Weighted clusters for the spin-1/2 XXZ model on the square-hexagon-dodecagon lattice, J = (1, 0.4, 0.3), Δ = 2

Spins 1/2 sit on the infinite square-hexagon-dodecagon lattice (4.6.12). Its 2D cell has twelve sites (A1 to A12), and A10(−1,1) is A10 shifted by (−1,1) cells. Each cell's 18 bonds form three symmetry classes:
class 1, J₁ = 1: A1–A4, A2–A3, A5–A6, A7–A9, A8–A11, A10–A12 (making dimers)
class 2, J₂ = 0.4: A1–A2, A3–A4, A5–A11, A6–A8, A7–A10, A9–A12 (making dimers)
class 3, J₃ = 0.3: A1–A5, A2–A10(−1,1), A3–A8(0,1), A4–A9, A6–A7, A11–A12(−1,0) (making dimers)
H = Σ J (SˣᵢSˣⱼ + SʸᵢSʸⱼ + Δ SᶻᵢSᶻⱼ) counts each bond once, with Δ = 2 and ħ = 1. Bound the ground-state energy per site, e.

Bounds are rounded outwards (lower ones down, upper ones up). Gaps and percentages come from the printed numbers.

Let t₁, t₂, t₃ be the means of ⟨SˣSˣ + SʸSʸ⟩ over each class and z₁, z₂, z₃ those of ⟨SᶻSᶻ⟩ over each class. Then e = 0.5 t₁ + 0.2 t₂ + 0.15 t₃ + z₁ + 0.4 z₂ + 0.3 z₃. One bond splits by its total Sᶻ, with levels −1, 0, 0.5 in class 1; −0.4, 0, 0.2 in class 2; −0.3, 0, 0.15 in class 3. Term by term, e ≥ −(1/2) × 1 − (1/2) × 0.4 − (1/2) × 0.3 = −0.8500.

Any state bounds e from above. These repeat a unit along the given cell vectors, perhaps with commuting or disjoint gates on top, so that interval arithmetic can evaluate them on the infinite lattice.
optimized unit | repeated by | e ≤
twelve unentangled spins | (1,0) (0,1) | −0.425 + 10⁻⁶
twelve spins with 18 commuting gates exp(−iθSᶻSᶻ), one a bond, in local axes | (1,0) (0,1) | −0.5195
one 12-site cluster | (1,0) (0,1) | −0.5342
two 12-site clusters joined by four 4-site gates | (1,0) (1,−2) | −0.5363

For Anderson's cluster bound, spread one cell's total couplings, 6 for t₁, 2.4 for t₂, 1.8 for t₃, 12 for z₁, 4.8 for z₂ and 3.6 for z₃, over the matching terms in a cluster, to make an operator W. Averaged over its symmetry copies, ⟨W⟩ = 12e in the ground state, so e ≥ λ/12 for its lowest eigenvalue λ. The weights can be tuned, and other terms added with weights that cancel over equivalent places, since neither changes that average. These are six of 50 clusters tried with tuned weights, each the best trade-off of bound and simplicity in its size range, except V, picked as a weaker contrast:
I, a class-1 bond with its four neighbours: A1, A4, A2, A3, A5, A9
II, a class-1 bond with its four neighbours and two further sites: A1, A4, A2, A3, A5, A9, A6, A7
III, a square with its four neighbours and two further sites: A1, A2, A3, A4, A10(−1,1), A5, A8(0,1), A9, A11(0,1), A6
IV, a hexagon with its six neighbours: A1, A4, A9, A7, A6, A5, A2, A3, A8, A10, A11, A12
V, a square with its four neighbours and four further sites: A1, A2, A3, A4, A5, A9, A8(0,1), A10(−1,1), A11, A12, A6(0,1), A7(−1,1)
VI, a class-1 bond with its four neighbours and eight further sites: A1, A4, A2, A3, A5, A9, A6, A7, A11, A12, A8, A10, A11(1,0), A12(−1,0)

The table has certified lower bounds on e, with the number of free weights in brackets. The gap is from a row's best bound to the best trial state's energy, relative to that energy's magnitude, 0.5363.
cluster | sites | bonds by class | equal weights | tuned weights | added pair terms | added four-site terms | gap | seconds
I | 6 | 2+2+2 | −0.5644 | −0.5553 (2) | none free | −0.5553 (3) | 3.5% | 0.3
II | 8 | 4+2+3 | −0.5725 | −0.5471 (6) | −0.5462 (12) | −0.5461 (63) | 1.8% | 0.9
III | 10 | 4+2+4 | −0.5783 | −0.5454 (4) | −0.5430 (20) | not run | 1.2% | 0.7
IV | 12 | 6+6+3 | −0.5520 | −0.5427 (2) | none free | not run | 1.2% | 0.7
V | 12 | 2+6+4 | −0.6437 | −0.5518 (2) | −0.5482 (4) | not run | 2.2% | 1
VI | 14 | 6+6+5 | −0.5471 | −0.5419 (14) | −0.5415 (54) | not run | 0.97% | 39
On VI, tuned weights close 48% of the gap from −0.5471 and added pair terms 3.7%. The 10 sites of III beat the 12 of V by 0.0052.

Number the sites of IV from 1 to 12. Each row's terms share its weight evenly.
for | terms | equal weight | mean in a ground state of that W | tuned weight
t₁ | 1–2, 3–4, 5–6 | 3 | −0.363 | 5.2
t₁ | 7–8, 9–11, 10–12 | 3 | −0.441 | 0.8
t₂ | 1–7, 2–8, 3–12, 4–10, 5–9, 6–11 | 2.4 | −0.088 | 2.4
t₃ | 1–6, 2–3, 4–5 | 1.8 | −0.093 | 1.8
z₁ | 1–2, 3–4, 5–6 | 6 | −0.234 | 13.1
z₁ | 7–8, 9–11, 10–12 | 6 | −0.244 | −1.1
z₂ | 1–7, 2–8, 3–12, 4–10, 5–9, 6–11 | 4.8 | −0.110 | 4.8
z₃ | 1–6, 2–3, 4–5 | 3.6 | −0.124 | 3.6
Equal weights let t₁ be −0.441 on 7–8 but −0.363 on the equivalent 1–2. Tuning gives these two terms the weights 0.27 and 1.7, and both means become −0.410 in a mixture of the tuned W's lowest states. For total Sᶻ = 0, 1, 2, 3, 4, W's lowest levels are −6.5116, −6.4464, −6.3801, −6.3103, −3.2122, and no other sector goes below the least of them. With these rounded weights, interval Cholesky factorization proves W ≥ −6.5116, so e ≥ −0.5427.

The best lower bound is the table's entry for VI with added pair terms, whose certificate isn't printed. So −0.5415 ≤ e ≤ −0.5363, which is 0.1113 to 0.1165 below the unentangled state's −0.425. Quantum Monte Carlo on 768 sites at temperature 1/40 gives an uncertified −0.5392 ± 0.0001, 44% of the way from the lower bound to the upper.
uncertified mean | optimum of cluster VI | best trial state | difference × coefficient in e
t₁ | −0.4138 | −0.4329 | −0.0096
t₂ | −0.0940 | −0.0959 | −0.0004
t₃ | −0.0354 | −0.0273 | 0.0012
z₁ | −0.2414 | −0.2417 | −0.0003
z₂ | −0.1161 | −0.1047 | 0.0046
z₃ | −0.0752 | −0.0435 | 0.0095
The last column adds up to 0.0050, which differs from cluster VI's gap of 0.0052 owing to rounding.

Retuning cluster IV, without added terms, at other values of Δ gives these bounds, beside some of its uncertified means:
Δ | e ≥ | z₁ | z₂ | z₃
0.5 | −0.3350 | −0.22 | −0.05 | −0.02
1 | −0.3986 | −0.23 | −0.07 | −0.03
1.5 | −0.4677 | −0.24 | −0.09 | −0.05
2.5 | −0.6243 | −0.24 | −0.15 | −0.12
3 | −0.7126 | −0.25 | −0.18 | −0.16
4 | −0.9035 | −0.25 | −0.21 | −0.21
Used as a trial state at another Δ, the original ground state has energy e + (0.5 z₁ + 0.2 z₂ + 0.15 z₃)(Δ − 2), which can't be below that row's bound. Since e ≤ −0.5363, Δ = 2.5 gives 0.5 z₁ + 0.2 z₂ + 0.15 z₃ ≥ (−0.6243 + 0.5363)/0.5 ≥ −0.176 and Δ = 1 gives 0.5 z₁ + 0.2 z₂ + 0.15 z₃ ≤ (−0.3986 + 0.5363)/(−1) ≤ −0.137.